OHe⁹⁺ at a bond length of 0.8: bounding the mean inverse distance from the nucleus of charge 2 from both sides by a moment bootstrap

An electron moves around two fixed nuclei on the z axis: A, of charge 8, at z = −0.4, and B, of charge 2, at z = 0.4. Its distances are a from A and b from B. E is the ground-state energy. In atomic units, without the constant Coulomb energy between A and B,
  H = −∇²/2 + V, with V = −8/a − 2/b.
Take it as known from a trial state that E ≤ −34.506. The trial state's other means are not bounds, however. The task is to bound the mean inverse distance from the nucleus of charge 2 in the exact state, without a basis set.

Use the prolate spheroidal coordinates λ = 5(a + b)/4 and μ = 5(a − b)/4, and let p = λ² − μ², so that λ ≥ 1, −1 ≤ μ ≤ 1 and V = 15μ/p − 25λ/p. The lowest state is unique and has no nodes, so it is a function of λ and μ. With Δ = ∇²,
  |∇λ|² = 25(λ² − 1)/(4p), |∇μ|² = 25(1 − μ²)/(4p), ∇λ·∇μ = 0, Δλ = 25λ/(2p), Δμ = −25μ/(2p).
The quantity to bound is the mean of O = 5λ/(2p) + 5μ/(2p). In the trial state, which comes from a large variational calculation, this mean is about 1.26 (computed).

Let ψ be the lowest state, ⟨X⟩ the mean of X with weight |ψ|², and g = ∇ ln ψ. For any function f, ⟨f(H − E)⟩ = 0, which after integrating by parts reads
  ⟨f|g|²/2 + f(V − E) − Δf/4⟩ = 0.
For any vector field Y, integrating by parts gives
  ⟨Y·g + div Y/2⟩ = 0,
where div(h∇v) = ∇h·∇v + hΔv. Here Y and ∇f must stay bounded near the charges, have no jumps, and grow at most like a power, so that no boundary term is left. The bootstrap keeps a few of these identities, forgets that they come from a wave function, and allows any probability distribution of the configuration and of g that satisfies them. The bound is the most extreme mean of any allowed distribution. An identity that this distribution already satisfies can't improve it alone. One that it violates may not either, if other distributions tie with it. To prove a bound, add the identities with multipliers, so that f and Y become sums. Completing the square in g gives
  ⟨f(V − E) − Δf/4 + div Y/2 − |Y|²/(2f)⟩ ≤ 0, provided that f ≥ 0.
As f ≥ 0, this stays true with E raised to −34.506. Call the function in these brackets U. Then if O + U ≥ C everywhere, ⟨O⟩ ≥ C, and if O − U ≤ C everywhere, ⟨O⟩ ≤ C. “Proved” means that this was verified rigorously for all configurations by Bernstein subdivision. Proved bounds are rounded outwards. Limits are for ε → 0⁺, and a vanishing probability can still add to a mean that is large there. The distributions are rounded, so they meet even the kept identities only to within about 3% of their terms.

Each round scans a list of 26 simple identities (27 for the upper bound) for single additions, taking each f with its matching Y. It also looks for groups, by adding all the identities up to some degree and, if they gain, dropping the least useful in turn. It sets aside additions that gain too little, are numerically doubtful, or would bring more than 6 new identities or 14 in all. Of the rest it keeps the one with the largest estimate of ln(old gap/new gap)/(n + 1), even if another has a better bound. Here n is the number of identities added, and the gap is to the trial state's mean of O. Any other additions shown are picked afterwards, and only if their bounds are worse and don't nearly tie. The tests on the distributions also come afterwards, and play no part in the choice.

First the lower bound. Start with (1) and (2):
  (1) f = 1: ⟨|g|²⟩/2 + 15⟨μ/p⟩ − 25⟨λ/p⟩ − E = 0.
  (2) Y = ∇λ: ⟨∇λ·g⟩ + 25⟨λ/p⟩/4 = 0.
These alone give nothing beyond the range of O itself (computed).

Round 1. Some of the candidate identities:
  (3) f = λ: ⟨λ|g|²⟩/2 − 25⟨λ/p⟩/8 − 25⟨λ²/p⟩ + 15⟨λμ/p⟩ − E⟨λ⟩ = 0.
  (4) Y = λ∇λ: ⟨λ∇λ·g⟩ + 75⟨λ²/p⟩/8 − 25⟨1/p⟩/8 = 0.
  (5) Y = λ∇μ: ⟨λ∇μ·g⟩ − 25⟨λμ/p⟩/4 = 0.
  (6) Y = ∇μ: ⟨∇μ·g⟩ − 25⟨μ/p⟩/4 = 0.
Adding identities to those kept so far would give (computed):
  (3) and (4): ⟨O⟩ ≥ 0.937
  (5): no gain (meaning under about 1% of what is left to gain)
  (6): ⟨O⟩ ≥ 1.253
Keep (6). With f = 0.5 and Y = 1.6∇λ + 1.6∇μ, ⟨O⟩ ≥ 1.253 is proved.
The allowed distribution with the smallest ⟨O⟩ is about this one (computed), which no wave function has:
  probability 0.58 at λ = 1.5, μ = −1 (on the axis, 0.20 from A), with g = −3.2∇λ − 3.2∇μ
  probability 0.42 at λ = 1, μ = −0.5 (between A and B, 0.20 from A), with g = −3.2∇λ − 3.2∇μ
  probability 1.2ε at λ = 1, μ = ε − 1 (at A), with g = −3.2∇λ − 3.2∇μ

Round 2. Some of the candidate identities, tested on this distribution with E = −34.506:
  (7) f = μ: ⟨μ|g|²⟩/2 + 25⟨μ/p⟩/8 − 25⟨λμ/p⟩ + 15⟨μ²/p⟩ − E⟨μ⟩ = 0.
    Here the left side is −25.3 − 4.2 + 39.4 + 18.1 − 27.3 ≈ 0.7.
  (8) Y = μ∇λ: ⟨μ∇λ·g⟩ + 25⟨λμ/p⟩/4 = 0.
    Here the left side is 11.6 − 9.9 ≈ 1.7.
  (9) Y = μ∇μ: ⟨μ∇μ·g⟩ + 25⟨1/p⟩/8 − 75⟨μ²/p⟩/8 = 0.
    Here the left side is 4.2 + 5.1 − 11.3 ≈ −2.0.
  (3) as above.
    Here the left side is 41.3 − 5.8 − 55.1 − 23.6 + 44.5 ≈ 1.3.
  (4) as above.
    Here the left side is −17.4 + 20.7 − 5.1 ≈ −1.8.
  (5) as above.
    Here the left side is −8.40 + 9.85 ≈ 1.45.
Adding identities to those kept so far would give (computed):
  (3), (4), (5), (7), (8) and (9): ⟨O⟩ ≥ 1.2554
  (5): no gain
  (8): no gain
Keep (3), (4), (5), (7), (8) and (9). Leaving one of them out would give, for example (computed):
  (3), (5), (7), (8) and (9) alone: ⟨O⟩ ≥ 1.2532
  (3), (4), (7), (8) and (9) alone: no gain
With f = 0.499859 + 0.03928λ − 0.04002μ and Y = (1.610952 + 0.1305λ − 0.1338μ)∇λ + (1.568 + 0.13λ − 0.133μ)∇μ, ⟨O⟩ ≥ 1.25536 is proved.
The allowed distribution with the smallest ⟨O⟩ is about this one (computed), which no wave function has:
  probability 0.554 at λ = 1.168, μ = −0.7 (0.19 from A), with g = −3.24∇λ − 3.16∇μ
  probability 0.3 at λ = 1.41, μ = −1 (on the axis, 0.16 from A), with g = −3.24∇λ − 3.17∇μ
  probability 0.071 at λ = 1.127, μ = −0.77 (0.14 from A), with g = −3.24∇λ − 3.16∇μ
  probability 0.046 at λ = 1, μ = −0.956 (between A and B, 0.018 from A), with g = −3.24∇λ − 3.16∇μ
  probability 0.029 at λ = 1.45, μ = −0.1 (0.54 from A), with g = −3.23∇λ − 3.16∇μ
  probability 0.017ε at λ = 1/ε + 1, μ = 1 (far away, on the axis, on the side of B), with g = −3.32∇λ − 3.31∇μ

Round 3. Some of the candidate identities, tested on this distribution with E = −34.506:
  (10) f = μ²: ⟨μ²|g|²⟩/2 − 25⟨1/p⟩/8 + 75⟨μ²/p⟩/8 − 25⟨λμ²/p⟩ + 15⟨μ³/p⟩ − E⟨μ²⟩ = 0.
    Here the left side is 21.2 − 5.0 + 10.9 − 33.7 − 15.5 + 22.6 ≈ 0.5.
  (11) Y = μ²∇λ: ⟨μ²∇λ·g⟩ + 25⟨λμ²/p⟩/4 = 0.
    Here the left side is −8.71 + 8.43 ≈ −0.28.
  (12) Y = μ²∇μ: ⟨μ²∇μ·g⟩ + 25⟨μ/p⟩/4 − 25⟨μ³/p⟩/2 = 0.
    Here the left side is −4.5 − 8.4 + 12.9 ≈ 0.0.
  (13) f = λ²: ⟨λ²|g|²⟩/2 + 25⟨1/p⟩/8 − 75⟨λ²/p⟩/8 − 25⟨λ³/p⟩ + 15⟨λ²μ/p⟩ − E⟨λ²⟩ = 0.
    Here the left side tends to +∞.
  (14) Y = λ²∇λ: ⟨λ²∇λ·g⟩ + 25⟨λ³/p⟩/2 − 25⟨λ/p⟩/4 = 0.
    Here the left side tends to −∞.
Adding identities to those kept so far would give (computed):
  (10), (11), (12) and (13): ⟨O⟩ ≥ 1.25569
  (13) and (14): ⟨O⟩ ≥ 1.25554
  (10) and (11): ⟨O⟩ ≥ 1.25550
Keep (10), (11), (12) and (13). Leaving one of them out would give, for example (computed):
  (10), (11) and (12) alone: ⟨O⟩ ≥ 1.25550
  (10), (11) and (13) alone: ⟨O⟩ ≥ 1.25556
With f = 0.5855515 + 0.036λ − 0.08766μ + 0.0006λ² − 0.0302μ² and Y = (1.879787 + 0.1295λ − 0.2875μ − 0.0998μ²)∇λ + (1.8075 + 0.12λ − 0.33μ − 0.1μ²)∇μ, ⟨O⟩ ≥ 1.25566 is proved.
One more round was tried, but did not end in a better proved bound.

Now the upper bound. Start with (1) and (2).
With f = 0.167 and Y = 1.07∇λ, ⟨O⟩ ≤ 15.7 is proved.
The allowed distribution with the largest ⟨O⟩ is about this one (computed), which no wave function has:
  probability 1 at λ = 1.5, μ = 1 (on the axis, 0.20 from B), with g = −6.41∇λ
  probability 6.2ε at λ = 1, μ = ε − 1 (at A), with g = −6.41∇λ
  probability 4.2ε at λ = 1 + ε, μ = 1 (at B), with g = −6.41∇λ

Round 1. Some of the candidate identities, tested on this distribution with E = −34.506:
  (9) as above.
    Here the left side is 0 + 18.8 − 56.3 ≈ −37.5.
  (8) as above.
    Here the left side is −40.1 + 1.3 ≈ −38.8.
  (6) as above.
    Here the left side is 0 + 1.25 ≈ 1.25.
  (7) as above.
    Here the left side is 128 − 0.6 − 5 + 90 + 35 ≈ 247.
Adding identities to those kept so far would give (computed):
  (9): ⟨O⟩ ≤ 2.0
  (8): no gain
  (6): no gain
  (7) and (8): ⟨O⟩ ≤ 6.1
Keep (9). With f = 0.167 and Y = 0.59∇λ − 0.54μ∇μ, ⟨O⟩ ≤ 2.02 is proved.
The allowed distribution with the largest ⟨O⟩ is about this one (computed), which no wave function has:
  probability 0.89 at λ = 1.152, μ = −0.86 (0.12 from A), with g = −3.53∇λ − 2.78∇μ
  probability 0.11 at λ = 1.153, μ = 0.86 (0.12 from B), with g = −3.53∇λ + 2.78∇μ

Round 2. Some of the candidate identities, tested on this distribution with E = −34.506:
  (5) as above.
    Here the left side is −6.92 + 8.22 ≈ 1.30.
  (6) as above.
    Here the left side is −6.01 + 7.14 ≈ 1.13.
  (10) as above.
    Here the left side is 24.0 − 5.3 + 11.8 − 36.2 − 12.7 + 25.5 ≈ 7.1.
  (11) as above.
    Here the left side is −9.09 + 9.06 ≈ −0.03.
  (3) as above.
    Here the left side is 37.3 − 6.1 − 56.5 − 19.7 + 39.8 ≈ −5.2.
  (4) as above.
    Here the left side is −14.2 + 21.2 − 5.3 ≈ 1.7.
Adding identities to those kept so far would give (computed):
  (5): ⟨O⟩ ≤ 1.98
  (6): ⟨O⟩ ≤ 1.98
  (10) and (11): ⟨O⟩ ≤ 1.57
  (3) and (4): no gain
Keep (10) and (11). Leaving one of them out would give, for example (computed):
  (10) alone: ⟨O⟩ ≤ 1.90
  (11) alone: no gain
With f = 0.1284 + 0.094μ² and Y = (0.44 + 0.3μ²)∇λ − 0.592μ∇μ, ⟨O⟩ ≤ 1.59 is proved.
The allowed distribution with the largest ⟨O⟩ is about this one (computed), which no wave function has:
  probability 0.72 at λ = 1.158, μ = −0.76 (0.16 from A), with g = −3.36∇λ − 2.46∇μ
  probability 0.17 at λ = 1.16, μ = −1 (on the axis, 0.064 from A), with g = −3.33∇λ − 2.66∇μ
  probability 0.11 at λ = 1.165, μ = 0.53 (0.25 from B), with g = −3.39∇λ + 2.03∇μ

Round 3. Some of the candidate identities, tested on this distribution with E = −34.506:
  (6) as above.
    Here the left side is −5.19 + 7.22 ≈ 2.03.
  (7) as above.
    Here the left side is −19.0 − 3.6 + 33.4 + 16.0 − 22.7 ≈ 4.1.
  (8) as above.
    Here the left side is 8.26 − 8.36 ≈ −0.10.
  (5) as above.
    Here the left side is −6.01 + 8.36 ≈ 2.35.
  (13) as above.
    Here the left side is 36.3 + 4.8 − 19.4 − 59.9 − 23.2 + 46.4 ≈ −15.0.
  (14) as above.
    Here the left side is −14.9 + 29.9 − 11.1 ≈ 3.9.
Adding identities to those kept so far would give (computed):
  (6): ⟨O⟩ ≤ 1.48
  (7) and (8): ⟨O⟩ ≤ 1.49
  (5): ⟨O⟩ ≤ 1.49
  (13) and (14): no gain
Keep (6). With f = 0.167 + 0.085μ² and Y = (0.563 + 0.27μ²)∇λ + (0.2 − 0.5μ)∇μ, ⟨O⟩ ≤ 1.49 is proved.
The allowed distribution with the largest ⟨O⟩ is left out, because once rounded it would make an addition that gains look useless.

Round 4. Some of the candidate identities:
  (15) f = μ³: ⟨μ³|g|²⟩/2 − 75⟨μ/p⟩/8 + 75⟨μ³/p⟩/4 − 25⟨λμ³/p⟩ + 15⟨μ⁴/p⟩ − E⟨μ³⟩ = 0.
  (16) Y = μ³∇λ: ⟨μ³∇λ·g⟩ + 25⟨λμ³/p⟩/4 = 0.
  (17) f = λμ: ⟨λμ|g|²⟩/2 + 15⟨λμ²/p⟩ − 25⟨λ²μ/p⟩ − E⟨λμ⟩ = 0.
  (18) Y = λμ∇λ: ⟨λμ∇λ·g⟩ + 75⟨λ²μ/p⟩/8 − 25⟨μ/p⟩/8 = 0.
Adding identities to those kept so far would give (computed):
  (13) and (14): no gain
  (17) and (18): no gain
  (7) and (8): ⟨O⟩ ≤ 1.460
  (15) and (16): ⟨O⟩ ≤ 1.365
  (8): no gain
Keep (15) and (16). Leaving one of them out would give, for example (computed):
  (15) alone: ⟨O⟩ ≤ 1.435
  (16) alone: no gain
With f = 0.1917 + 0.124μ² + 0.06μ³ and Y = (0.637 + 0.4μ² + 0.2μ³)∇λ + (0.4 − 0.373μ)∇μ, ⟨O⟩ ≤ 1.368 is proved.

Together, 1.25566 ≤ ⟨O⟩ ≤ 1.368.